Zero-point isotope shift between ⁷²Ge¹H and ⁷⁴Ge¹H

The ²Π state of ⁷²Ge¹H, not rotating and with electron spin ignored, is modelled in cm⁻¹ on the whole line by

H = −33.243814 d²/dx² + V, V = 27370y² − 700y³ + 2500y⁴ − 600y⁵, y = 1 − e⁻ˣ < 1.

Here x = 1.4(r − 1.592) for a bond length r in Å, and the reduced mass 0.9938978 u gives the kinetic coefficient K = 33.243814. V was fitted to CCSD(T)/def2-TZVPP energies from 1.27 to 2.30 Å (rms error 8 cm⁻¹ about its unrounded minimum) and made to keep a single well outside that range; the rounded numbers define H.

For ⁷⁴Ge¹H (reduced mass 0.99426938 u) V is the same and K = 33.23139. With E(K) the lowest eigenvalue, bound Δ = E(33.243814) − E(33.23139), and the rms spread of r in ⁷²Ge¹H. All claims are about this model, not about experiment.

Bounds, including derived ones and any figure marked "at least", are rounded outwards (lower ones down, upper ones up). Percentages of Δ come from the printed bounds, and ⟨V⟩ is the printed upper bound less the kinetic energy.

Sturm's theorem gives V ≥ 27387(y − 0.00019)² − 0.52, a Morse curve, so at each K used below

E(K) ≥ 0.99981√(27387K) − K/4 − 0.52.

This is 945.16 for ⁷²Ge¹H and 944.98 for ⁷⁴Ge¹H. The state exp(−px − be⁻ˣ) has kinetic energy Kp/2. For ⁷²Ge¹H, p = 28.28 and b = 28.8 give 470.0675 and ⟨V⟩ ≈ 477.5277, so E ≤ 947.5952, with energy variance 65.56. For ⁷⁴Ge¹H, p = 28.28 and b = 28.8 give 469.8919 and ⟨V⟩ ≈ 477.5276, so E ≤ 947.4195, with energy variance 66.95. From V ≥ 27500y² − 13, the next levels are at least 2780 and 2780. Temple's inequality subtracts 65.56/1832.4 and 66.95/1832.6, leaving the lower bounds 947.5593 and 947.3829.

Subtracting gives −2.3 ≤ Δ ≤ 2.7 with the Morse bound, which does not even fix the sign. But H is linear in K, so E(K) is concave, and the slope Δ/0.012424 lies between those of chords reaching a distance h further out on either side, to fictitious masses. Errors in E are then multiplied by 0.012424/h, while curvature costs more as h grows. With h = 5, the Morse formula gives E(38.243814) ≥ 1013.14 and E(28.23139) ≥ 871.55, so

(1013.14 − 947.5952)/5 ≤ Δ/0.012424 ≤ (947.4195 − 871.55)/5, or 0.162 ≤ Δ ≤ 0.189.

The table repeats this with three grades of bound on E, each also calculated at the fictitious masses. The last multiplies the trial state by a sextic in y (5 ms per mass), which gives [947.586701, 947.586705] and [947.410798, 947.410802] for the two real ones.

Δ from | Morse | Temple | Temple, 7 functions
subtraction | [−2.3, 2.7] | [0.139, 0.213] | [0.175899, 0.175907]
h = 20 | [0.152, 0.218] | [0.154, 0.217] | [0.154, 0.217]
h = 5 | [0.162, 0.189] | [0.169, 0.184] | [0.169, 0.184]
h = 1 | [0.143, 0.207] | [0.1741, 0.1777] | [0.1745, 0.1773]
h = 0.3 | [0.07, 0.28] | [0.1740, 0.1777] | [0.17548, 0.17633]
h = 0.07 | [−0.26, 0.61] | [0.169, 0.182] | [0.17579, 0.17602]

With the Morse bound, chords at h = 5 narrow the width from 2840% of Δ to 15%. With Temple's, chords at h = 1 narrow the width from 42% of Δ to 2.0%. With 7 functions, subtraction (0.0045% of Δ) beats the best chords (0.13%, at h = 0.07). The table's best ends give 0.175899 ≤ Δ ≤ 0.175907 cm⁻¹. The harmonic rule √27370·(√33.243814 − √33.23139) = 0.178260 is too high by at least 0.0023; less the Morse term 0.012424/4 it is 0.175154, too low by at least 0.00074.

The slope dE/dK is ⟨−d²/dx²⟩. Chords to K = 33.243814 ± 0.03, with 11 functions, put it between 14.1537 and 14.1603, so Heisenberg's inequality gives Var x ≥ 1/(4·14.1603). In the other direction, the sum rule Σₙ(Eₙ − E₀)|x₀ₙ|² = 33.243814 gives Var x ≤ 33.243814/(E₁ − E₀). From V ≥ 27600(y − 0.0008)² − 9, E₂ ≥ 4568, and Lehmann's method with 10 functions proves E₁ − E₀ ≥ 1847.35. Dividing by the scale 1.4 Å⁻¹, the rms spread of r in ⁷²Ge¹H lies in [9.490, 9.582] pm. A grid solution has 9.537 pm, with 1.9% of the sum rule beyond n = 1 (both uncertified). The harmonic value 9.4290 pm is too low by at least 0.060 pm.

Gaps and ratios use the printed bounds unless stated. Intermediate decimals and uncertified values are each rounded from full precision.